Density-matrix bounds for cyclopropanone (C₃H₄O) as its C1–C2 and C1–C3 bonds stretch, (8e, 8o)

The model geometry is C2v, with these bond lengths in Å: C1–O 1.19; C1–C2, C1–C3 1.46; C2–C3 1.54; C2–H1, C2–H2, C3–H3, C3–H4 1.08. Angle: H1–C2–C3 118°. Dihedrals: C1–C2–C3–H3 −108°, O–C1–C2–C3 180°. From there C1–C2 and C1–C3 are set to r = 1.3, 1.46, 1.6, 1.8, 1.9, 2.1 and 2.3 Å, with the other exactly given coordinates fixed. At each point H is the Coulomb Hamiltonian of 8 electrons in the 8 natural orbitals of a ¹A₁ CASSCF/6-31G solution, with 11 inner orbitals (6 a₁, 1 a₂, 1 b₁, 3 b₂) kept full. This finite model is defined by its integrals in double precision, and its lower bounds say nothing about the continuum.

Orbitals at 1.46 Å (C2v labels; main atomic weights):
1 (a₁): σ(C1–C2, C1–C3); C2/C3 2p 49%, C1 2s 35%
2 (a₁): σ(C1–O); O 2p 62%, C1 2p 26%
3 (b₂): σ(C1–C2, C1–C3); C1 2p 49%, C2/C3 2p 43%
4 (b₁): π(C1–O); O 2p 63%, C1 2p 36%
5 (b₁): π*(C1–O); C1 2p 59%, O 2p 36%
6 (a₁): σ*(C–O, C–C); C1 2s 52%, O 2p 16%
7 (b₂): σ*(C1–C2, C1–C3); C1 2p 42%, C2/C3 2p 39%
8 (a₁): σ*(C–O, C–C); C1 2p 44%, C2/C3 2p 19%, C2/C3 2s 11%

E(r) is H's lowest singlet eigenvalue, in millihartree (mEh) from −190.631 hartree. The correlation energy will mean its depth below the restricted Hartree–Fock solution of H that is reached from Φ, the closed-shell determinant of these orbitals with most weight in that state. How do the lower bounds hold up along this path, and do MP2 or coupled cluster fall below them?

Energy bounds are rounded outwards (lower ones down, upper ones up), and MP2, CCSD and CCSD(T) energies towards E. The bounds' gaps, and the percentages that follow, come from the printed numbers.

⟨H⟩ is linear in the one- and two-electron density matrices (the moments), so its minimum under conditions that every state obeys is a lower bound, here certified in interval arithmetic. The minimizing moments are called the optimum. With annihilators a, occupations n = a†a and their total N, ⟨B†B⟩ ≥ 0 for any linear combination B of monomials aa (D), a†a† (Q) or a†a (G). For aaa (T1) or a†aa (T2), the three-electron terms cancel in ⟨B†B + BB†⟩ ≥ 0. The moments are spin-invariant, and obey the sum rules ⟨X(N − 8)⟩ = ⟨XS_z⟩ = 0 for X = 1 or a†a.

Full CI gives the trial state Ψ (¹A₁), which is numerically exact, so the gaps below are the lower bounds' own slack.
r | natural occupations | weight of Φ | correlation energy | E ≤
1.3 Å | 1.99 1.99 1.98 1.93 0.07 0.02 0.01 0.01 | 0.94 | 108 | −63.435
1.46 Å | 1.98 1.98 1.97 1.93 0.07 0.03 0.02 0.01 | 0.93 | 120 | −120.634
1.6 Å | 1.98 1.97 1.96 1.93 0.07 0.04 0.04 0.02 | 0.92 | 132 | −113.385
1.8 Å | 1.98 1.95 1.93 1.92 0.08 0.07 0.07 0.02 | 0.89 | 151 | −70.218
1.9 Å | 1.98 1.93 1.93 1.88 0.11 0.08 0.08 0.02 | 0.86 | 162 | −44.872
2.1 Å | 1.98 1.93 1.90 1.50 0.49 0.10 0.07 0.02 | 0.67 | 195 | −3.829
2.3 Å | 1.98 1.95 1.94 1.53 0.47 0.06 0.05 0.02 | 0.72 | 166 | −21.549

Lower bounds, with each gap as a share of the correlation energy:
r | DQ | DQG | DQG+T1 | DQG+T1+T2
1.3 Å | −420 (330%) | −76.64 (12%) | −66.96 (3.3%) | −63.751 (0.29%)
1.46 Å | −540 (349%) | −137.02 (14%) | −125.04 (3.7%) | −121.068 (0.36%)
1.6 Å | −578 (352%) | −132.30 (14%) | −118.71 (4.0%) | −113.969 (0.44%)
1.8 Å | −586 (342%) | −92.2 (15%) | −77.11 (4.6%) | −71.103 (0.59%)
1.9 Å | −605 (346%) | −68.5 (15%) | −52.71 (4.8%) | −45.938 (0.66%)
2.1 Å | −694 (354%) | −32.2 (15%) | −14.52 (5.5%) | −5.177 (0.69%)
2.3 Å | −740 (433%) | −40.58 (11%) | −28.02 (3.9%) | −22.239 (0.42%)
mean seconds | 0.09 | 0.2 | 0.3 | 2.0

Next is the DQG optimum, uncertified. An eigenvalue is the least value of a condition's mean square over B with coefficients of norm 1 (– if above −10⁻⁵).
r | DQG gap | largest difference from Ψ's occupations | T1 eigenvalue | T2 eigenvalue | gap closed by T1
1.3 Å | 13.205 | 0.0057 | −0.0050 | −0.0083 | 73%
1.46 Å | 16.386 | 0.0079 | −0.0081 | −0.013 | 73%
1.6 Å | 18.915 | 0.010 | −0.010 | −0.017 | 72%
1.8 Å | 21.982 | 0.014 | −0.015 | −0.024 | 69%
1.9 Å | 23.628 | 0.018 | −0.019 | −0.027 | 67%
2.1 Å | 28.371 | 0.041 | −0.023 | −0.033 | 62%
2.3 Å | 19.031 | 0.095 | −0.019 | −0.033 | 66%

At 1.46 Å, Ψ has the leading weights |22220000⟩ 0.933, |22202000⟩ 0.027, |21211100⟩ 0.0082 (digits are occupations of that point's natural orbitals, in order). The DQG optimum violates T1, for example on orbitals 1 [σ(C1–C2, C1–C3)], 4 [π(C1–O)] and 5 [π*(C1–O)]. Take B₁ = a₅↑a₁↓a₁↑ and B₂ = a₅↑a₄↓a₄↑ (braces are anticommutators).
rounded mean of | Ψ | DQG
{B₁†, B₁} = n₁↑n₁↓n₅↑ + (1−n₁↑)(1−n₁↓)(1−n₅↑) = 1 − n₁↑ − n₁↓ − n₅↑ + n₁↑n₁↓ + n₁↑n₅↑ + n₁↓n₅↑ | 0.0363 | 0.0313
{B₂†, B₂} = n₄↑n₄↓n₅↑ + (1−n₄↑)(1−n₄↓)(1−n₅↑) | 0.0009 | −0.0006
{B₁†, B₂} = [n₅↑ + (1−n₅↑)]a†₁↑a†₁↓a₄↓a₄↑ = a†₁↑a†₁↓a₄↓a₄↑ | 0.0036 | 0.0089
The last column's −0.0006 for B₂ is already impossible, and the cross term makes it worse. For B = B₁ − 3B₂, ⟨B†B + BB†⟩ = 0.0313 − 9×0.0006 − 6×0.0089 = −0.0275, against 0.0228 in Ψ. Alone, this 2×2 block gives E ≥ −136.80, closing 1.3% of the gap.

That optimum also violates T2, for example on orbitals 2 [σ(C1–O)], 3 [σ(C1–C2, C1–C3)] and 6, 8 [σ*(C–O, C–C)]. Take B₁ = a†₃↓a₆↑a₂↑ and B₂ = a†₃↓a₈↑a₂↑.
rounded mean of | Ψ | DQG
{B₁†, B₁} = n₂↑(1−n₃↓)n₆↑ + (1−n₂↑)n₃↓(1−n₆↑) = n₃↓ − n₂↑n₃↓ + n₂↑n₆↑ − n₃↓n₆↑ | 0.0065 | 0.0043
{B₂†, B₂} = n₂↑(1−n₃↓)n₈↑ + (1−n₂↑)n₃↓(1−n₈↑) | 0.0087 | 0.0034
{B₁†, B₂} = [n₂↑(1−n₃↓) − (1−n₂↑)n₃↓]a†₆↑a₈↑ = (n₂↑ − n₃↓)a†₆↑a₈↑ | −0.0060 | −0.0055
In the last column the cross term's size exceeds the Cauchy–Schwarz limit √(0.0043×0.0034) = 0.0038. For B = B₁ + B₂, ⟨B†B + BB†⟩ = 0.0043 + 0.0034 − 2×0.0055 = −0.0033, against 0.0032 in Ψ. Alone, this 2×2 block gives E ≥ −136.95, closing 0.4% of the gap.

At 2.1 Å, where the DQG gap is largest in mEh, Ψ has the leading weights |22220000⟩ 0.675, |22202000⟩ 0.192, |22111100⟩ 0.060. The DQG optimum violates T2, for example on orbitals 3 [σ(C1–C2, C1–C3)] and 4, 6 [mixed]. Take B₁ = a†₆↓a₆↑a₄↑ and B₂ = a†₃↓a₄↑a₃↑.
rounded mean of | Ψ | DQG
{B₁†, B₁} = n₄↑n₆↑(1−n₆↓) + (1−n₄↑)(1−n₆↑)n₆↓ = n₆↓ + n₄↑n₆↑ − n₄↑n₆↓ − n₆↑n₆↓ | 0.017 | 0.003
{B₂†, B₂} = n₃↑(1−n₃↓)n₄↑ + (1−n₃↑)n₃↓(1−n₄↑) | 0.009 | 0.001
{B₁†, B₂} = −[n₄↑ + (1−n₄↑)]a†₃↓a†₆↑a₆↓a₃↑ = −a†₃↓a†₆↑a₆↓a₃↑ | −0.009 | −0.013
In the last column the cross term's size exceeds the Cauchy–Schwarz limit √(0.003×0.001) = 0.002. For B = B₁ + B₂, ⟨B†B + BB†⟩ = 0.003 + 0.001 − 2×0.013 = −0.022, against 0.008 in Ψ. Alone, this 2×2 block gives E ≥ −31.0, closing 4.2% of the gap.

That optimum also violates T1, for example on orbitals 2 [π(C1–O)], 4 [mixed] and 7 [π*(C1–O)]. For B = a₇↑a₄↑a₂↑, {B†, B} = n₂↑n₄↑n₇↑ + (1−n₂↑)(1−n₄↑)(1−n₇↑) = 1 − n₂↑ − n₄↑ − n₇↑ + n₂↑n₄↑ + n₂↑n₇↑ + n₄↑n₇↑ has the mean 0.002 in Ψ, but −0.009 in that optimum. Alone, this inequality gives E ≥ −31.8, closing 1.4% of the gap.

At 2.3 Å, Ψ has the leading weights |22220000⟩ 0.715, |22202000⟩ 0.209, |21211010⟩ 0.020. The DQG optimum violates T2, for example on orbitals 2 [on C1], 3 [π(C1–O)], 4 [σ*(C1–C2, C1–C3)] and 6 [π*(C1–O)]. Take B₁ = a†₄↓a₃↓a₃↑ and B₂ = a†₂↑a₆↑a₃↑.
rounded mean of | Ψ | DQG
{B₁†, B₁} = n₃↑n₃↓(1−n₄↓) + (1−n₃↑)(1−n₃↓)n₄↓ = n₄↓ + n₃↑n₃↓ − n₃↑n₄↓ − n₃↓n₄↓ | 0.242 | 0.276
{B₂†, B₂} = (1−n₂↑)n₃↑n₆↑ + n₂↑(1−n₃↑)(1−n₆↑) | 0.003 | −0.001
{B₁†, B₂} = −[n₃↑ + (1−n₃↑)]a†₂↑a†₃↓a₆↑a₄↓ = −a†₂↑a†₃↓a₆↑a₄↓ | 0.004 | 0.038
The last column's −0.001 for B₂ is already impossible, and the cross term makes it worse. For B = B₁ − 5B₂, ⟨B†B + BB†⟩ = 0.276 − 25×0.001 − 10×0.038 = −0.129, against 0.277 in Ψ. Alone, this 2×2 block, the better of two tried, gives E ≥ −40.13, closing 2.4% of the gap.

MP2, CCSD (iterated from the CISD amplitudes) and CCSD(T) are floating-point values for the same H, on the restricted Hartree–Fock solution that Φ relaxes to.
r | HOMO–LUMO gap (hartree) | MP2 | CCSD | CCSD(T)
1.3 Å | 0.81 | −44.3 | −62.67 | −63.08
1.46 Å | 0.80 | −97.6 | −119.64 | −120.22
1.6 Å | 0.72 | −86.0 | −112.10 | −112.91
1.8 Å | 0.60 | −34.6 | −68.23 | −69.54
1.9 Å | 0.50 | −3.4 | −42.3 | −44.00
2.1 Å | 0.32 | 63.1 | 1.3 | −3.720
2.3 Å | 0.34 | 42.8 | −19.0 | −21.15
All the values shown lie above the upper bounds, and so above E.

One point's lower bound and another's upper bound enclose E(2.3 Å) − E(1.46 Å), which the trial energies put at 99.085.
conditions | at least | at most | width over that
DQG | −40.58 − (−120.634) = 80.054 | −21.549 − (−137.02) = 115.471 | 36%
DQG+T1 | −28.02 − (−120.634) = 92.614 | −21.549 − (−125.04) = 103.491 | 11%
DQG+T1+T2 | −22.239 − (−120.634) = 98.395 | −21.549 − (−121.068) = 99.519 | 1.1%
DQG+T1 proves that 1.46 Å is the lowest of these points in this orbital space, whereas DQG cannot rule out 1.6 Å.